Ground-space overlaps and the gap of a 5-state chain with a matrix-product ground state

On an infinite chain with the states |0⟩, |1⟩, |2⟩, |3⟩, |4⟩, Ω has amplitudes ⋯A(s₁)A(s₂)⋯, where
A(0) = [[1,0,0], [0,−2,0], [0,0,−1]]
A(1) = [[0,0,1], [1,0,0], [0,−1,0]]
A(2) = [[0,0,1], [−1,0,0], [0,1,0]]
A(3) = [[0,1,0], [0,0,1], [−1,0,0]]
A(4) = [[2,0,0], [0,1,0], [0,0,2]]
In H = Σhᵢ, each h projects 2 adjacent sites on the kernel of their density matrix in Ω. Bound the bulk gap Δ.

All bounds are rounded outwards (lower ones down, upper ones up). Percentages come from the printed bounds.

The entries of A(s₁)A(s₂) give the 2-site states that occur in Ω:
(1,1): |00⟩ + 2|04⟩ − |13⟩ − |23⟩ + |31⟩ − |32⟩ + 2|40⟩ + 4|44⟩
(1,2): |03⟩ − |11⟩ + |12⟩ − |21⟩ + |22⟩ − 2|30⟩ + |34⟩ + 2|43⟩
(1,3): |01⟩ + |02⟩ − |10⟩ + 2|14⟩ − |20⟩ + 2|24⟩ + |33⟩ + 2|41⟩ + 2|42⟩
(2,1): −2|01⟩ + 2|02⟩ + |10⟩ + 2|14⟩ − |20⟩ − 2|24⟩ − |33⟩ + |41⟩ − |42⟩
(2,2): 4|00⟩ − 2|04⟩ + |13⟩ − |23⟩ − |31⟩ + |32⟩ − 2|40⟩ + |44⟩
(2,3): −2|03⟩ + |11⟩ + |12⟩ − |21⟩ − |22⟩ − |30⟩ + 2|34⟩ + |43⟩
(3,1): |03⟩ − |11⟩ + |12⟩ + |21⟩ − |22⟩ − |30⟩ − 2|34⟩ − 2|43⟩
(3,2): |01⟩ − |02⟩ + 2|10⟩ − |14⟩ − 2|20⟩ + |24⟩ − |33⟩ − 2|41⟩ + 2|42⟩
(3,3): |00⟩ − 2|04⟩ − |13⟩ + |23⟩ − |31⟩ − |32⟩ − 2|40⟩ + 4|44⟩
They span 9 of 25 dimensions. Products of length 2 span all 3×3 matrices and 3 sites have exactly 9 zero-energy states. So on any longer stretch those differ only by their end indices, and Ω is the infinite chain's only one.

Lower bounds. Let εₘ be the least nonzero level of m consecutive terms with open ends. Terms more than 1 apart commute, so their products are ≥ 0, and ‖h‖ ≤ 1. Squaring the block and adding its translates, as Knabe did, then gives Δ ≥ (mεₘ − 1)/(m − 1), which no length below makes positive. A semidefinite program also finds a γ for which H² − γH splits into positive m-term pieces and positive distant products, so Δ ≥ γ.
m | largest matrix | εₘ ≥ | unknowns in the program | γ | seconds
2 | 42 | 0.0748 | 51 | fails (≈ −0.41) | 0.04
3 | 209 | 0.0748 | 2301 | 0.0370 | 5

The transfer map E(X) = ΣA(s)XA(s)ᵀ is [[5,1,2], [2,5,1], [1,2,5]] on X₁₁,X₂₂,X₃₃ and [[0,1,0], [−2,4,−1], [−1,0,3]] on X₁₂,X₂₃,X₃₁ (likewise transposed). From (x − 8)(x² − 7x + 13)(x³ − 7x² + 14x − 7)² = 0 its top eigenvalue is λ = 8, with left eigenvector L = diag(1, 1, 1) and right R = diag(1, 1, 1). The next in modulus is 3.80, so the correlation length is 1.34.

Inner products of n-site ground states are entries of Eⁿ, here block by block:
E²: [[29,14,21], [21,29,14], [14,21,29]]; [[−2,4,−1], [−7,14,−7], [−3,−1,9]]
E³: [[194,141,177], [177,194,141], [141,177,194]]; [[−7,14,−7], [−21,49,−35], [−7,−7,28]]
They fix δ = ‖G_XY G_YZ − G_XYZ‖, where G projects on the zero-energy states of adjacent stretches X, Y, Z. Following Fannes, Nachtergaele and Werner, cover the chain by blocks XY of m terms, s = |X| = |Z| sites apart. Each is at least εₘ(1 − G), and those projectors add up to an operator with gap at least 1 − 2δ. Averaging over the s placements gives Δ ≥ (s/m)εₘ(1 − 2δ):
2+1+2 sites: δ ≤ 0.716, no bound
2+2+2 sites: δ ≤ 0.363, Δ ≥ (2/3)·0.0748·0.274 ≥ 0.0136
Nachtergaele's martingale method instead sorts an excitation by the leftmost site Z at which it leaves the ground space. If YZ has n sites and m terms, X is infinite and δ√n < 1, then Δ ≥ εₘ(1 − δ√n)²/m:
∞+2+1 sites: δ ≤ 0.321, δ√3 ≤ 0.556, Δ ≥ 0.0748·0.444²/2 ≥ 0.00737
∞+3+1 sites: δ ≤ 0.15, δ√4 ≤ 0.3, Δ ≥ 0.0748·0.7²/3 ≥ 0.0122

One site has density matrix [[6,0,0,0,−2], [0,3,−1,0,0], [0,−1,3,0,0], [0,0,0,3,0], [−2,0,0,0,9]]/24. A single mode Σₓe^(ikx)(Oₓ − ⟨O⟩)Ω is orthogonal to Ω, so Δ is at most its energy f/S, where f and S are the Fourier sums over all x of ⟨O₀†HOₓ⟩ and of the connected Cₓ = ⟨O₀†Oₓ⟩. The 9 best distinct bounds from the |s⟩⟨t|, with k the best multiple of π/2 or π/3 for each O:
O | ⟨O⟩ | C₀, C₁, C₂ | f | k | S | Δ ≤
|0⟩⟨0| | 1/4 | 3/16, 1/32, 7/512 | 0.214 − 0.0110 cos k | 0 | 33/112 | 0.689
|0⟩⟨1| | 0 | 1/8, −1/192, −1/1536 | 0.124 − 0.0422 cos k | 0 | 461/4056 | 0.720
|0⟩⟨2| | 0 | 1/8, −1/192, −1/1536 | 0.12395 − 0.041009 cos k | 0 | 461/4056 | 0.730
|0⟩⟨4| | −1/12 | 53/144, 1/18, 7/288 | 0.4058 − 0.08245 cos k | 0 | 563/1008 | 0.579
|4⟩⟨0| | −1/12 | 35/144, 1/18, 7/288 | 0.243 − 0.0449 cos k | 0 | 437/1008 | 0.457
|4⟩⟨1| | 0 | 1/8, 1/24, 9/512 | 0.1075 + 0.01576 cos k | 0 | 371/1352 | 0.450
|4⟩⟨2| | 0 | 1/8, 1/24, 9/512 | 0.1075 + 0.01576 cos k | 0 | 0.2586 | 0.477
|4⟩⟨3| | 0 | 1/8, 1/24, 13/768 | 0.1075 + 0.01197 cos k | 0 | 85/312 | 0.439
|4⟩⟨4| | 3/8 | 15/64, 1/32, 7/512 | 0.295 − 0.0776 cos k | 0 | 153/448 | 0.637
Optimizing a plane wave of one tensor that replaces the A's on 1, 2, 3 sites (36, 180, 900 parameters, 4 s) gives Δ ≤ 0.140, 0.124, 0.118 at k = 0.

So 0.0370 ≤ Δ ≤ 0.118, a width of 69% of the upper bound. Overlapping blocks reach 12% of the upper bound, and the martingale method 10%.